The second electron miniband of a GaAs/AlGaAs superlattice with eight layers in 24.2 nm

At zero in-plane momentum, an electron's envelope u(z) has H = −(d/dz) p (d/dz) + V, with p = (38.1/m) meV nm² for a relative mass m. These model layers repeat without end:

layer | material | d (nm) | V (meV) | m
1 | Al0.4Ga0.6As | 3 | 330 | 0.1
2 | GaAs | 4 | 0 | 0.067
3 | Al0.1Ga0.9As | 2.5 | 85 | 0.075
4 | Al0.3Ga0.7As | 2.5 | 250 | 0.092
5 | GaAs | 5 | 0 | 0.067
6 | Al0.3Ga0.7As | 1.2 | 250 | 0.092
7 | GaAs | 5 | 0 | 0.067
8 | Al0.1Ga0.9As | 1 | 85 | 0.075

Enclose miniband 2 for all Bloch vectors, in meV.

All bounds are rounded outwards (lower ones down, upper ones up). Widths, gaps and percentages come from the printed bounds.

A free (Neumann) cut lets u jump, so it can only lower the levels. A hard (Dirichlet) one forces u = 0, and can only raise them. Neither leaves any dependence on the Bloch vector. Cutting all eight interfaces leaves boxes with levels V + p(jπ/d)², from j = 0 if free and j = 1 if hard. Here p ≈ 381.0, 568.7, 508.0, 414.13, 568.7, 414.13, 568.7, 508.0 and pπ²/d² ≈ 417.8, 350.8, 802.2, 654.0, 224.5, 2838, 224.5, 5014. Rounded outwards, the free levels start 0, 0, 0 and the hard ones 225, 225, 351.

Cutting through the middles of layers 1, 4 and 6 leaves three wells.

between layers | lowest free levels ≥ | lowest hard levels ≤
1 and 4 | 72.5 | 86.8, 304.2
4 and 6 | 49.4, 235.1 | 112.5
6 and 1 | 49.6, 224.1 | 91.4, 360.1

Sorted, these put miniband 2 in [49.6, 91.4] and miniband 3 above 72.5, which doesn't separate them.

Each level is certified by a count. A layer's solution with end values u and w gives ⟨H − E⟩ = a(u² + w²) − 2buw, where q = √(|E − V|/p), a = pq cot qd and b = pq/sin qd (hyperbolic if E < V). Adding these forms gives an exact Schur complement, a cyclic matrix in which neighbouring interfaces couple by −b (the last by +b if u is antiperiodic). So the levels below E number Σ ⌊qd/π⌋, over layers with E > V, plus that matrix's negative pivots (Wittrick–Williams).

By Floquet theory the bottom of miniband 2 is the second antiperiodic level. At E = 76.5, with p and q unrounded in the later columns:

layer | E − V | q | qd | a | b
1 | −253.5 | 0.8157 | 2.447 | 315.470 | 54.199
2 | 76.5 | 0.3668 | 1.467 | 21.702 | 209.698
3 | −8.5 | 0.1294 | 0.323 | 210.234 | 199.701
4 | −173.5 | 0.6473 | 1.618 | 289.987 | 110.639
5 | 76.5 | 0.3668 | 1.834 | −56.178 | 216.005
6 | −173.5 | 0.6473 | 0.777 | 411.869 | 312.705
7 | 76.5 | 0.3668 | 1.834 | −56.178 | 216.005
8 | −8.5 | 0.1294 | 0.129 | 510.830 | 506.586

From the interface before layer 1, the diagonal is 826.300, 337.172, 231.936, 500.221, 233.809, 355.691, 355.691, 454.652 and the corner entry 506.586. These rounded entries have pivots 826, 334, 100, 102, 114, −54.6, 2146, 3.1, of the same signs as the exact ones, so the count is 0 + 1 = 1 and the bottom is above 76.5.

The top of miniband 2 is the second periodic level. At E = 79.7:

layer | E − V | q | qd | a | b
1 | −250.3 | 0.8105 | 2.432 | 313.62 | 54.71
2 | 79.7 | 0.3744 | 1.497 | 15.63 | 213.46
3 | −5.3 | 0.1021 | 0.255 | 207.60 | 201.01
4 | −170.3 | 0.6413 | 1.603 | 287.99 | 111.41
5 | 79.7 | 0.3744 | 1.872 | −66.10 | 222.92
6 | −170.3 | 0.6413 | 0.770 | 410.68 | 313.26
7 | 79.7 | 0.3744 | 1.872 | −66.10 | 222.92
8 | −5.3 | 0.1021 | 0.102 | 509.77 | 507.12

From the interface before layer 1, the diagonal is 823.39, 329.25, 223.23, 495.59, 221.89, 344.58, 344.58, 443.67 and the corner entry −507.12. These rounded entries have pivots 823, 326, 83.3, 10.5, −960, 396, 97.0, −5.3, of the same signs as the exact ones, so the count is 0 + 2 = 2 and the top is below 79.7.

Bisecting on the same count gives the levels for each choice of cut:

cut at | bottom ≥ | top ≤ | excess over the last row's width | time
every interface | 0 | 225 | 7066% | –
every barrier | 49.6 | 91.4 | 1231% | 0.4 s
middle of layer 1 only | 74.65 | 81.75 | 126% | 0.1 s on average
middle of layer 2 only | 62.5 | 92.4 | 852% | –
middle of layer 3 only | 56.7 | 93.0 | 1056% | –
middle of layer 4 only | 75.62 | 82.28 | 112% | –
middle of layer 5 only | 69.81 | 79.69 | 215% | –
middle of layer 6 only | 54.9 | 88.9 | 983% | –
middle of layer 7 only | 62.6 | 82.3 | 527% | –
middle of layer 8 only | 74.43 | 80.14 | 82% | –
no cut | 76.54 | 79.68 | – | 0.1 s

With no cut, the bottom is also at most 76.55 and the top at least 79.67, so the width lies in [3.12, 3.14]. Miniband 1 ends in [53.01, 53.02], so the gap below lies in [23.52, 23.54]. Miniband 3 starts in [93.01, 93.02], so the gap above lies in [13.33, 13.35].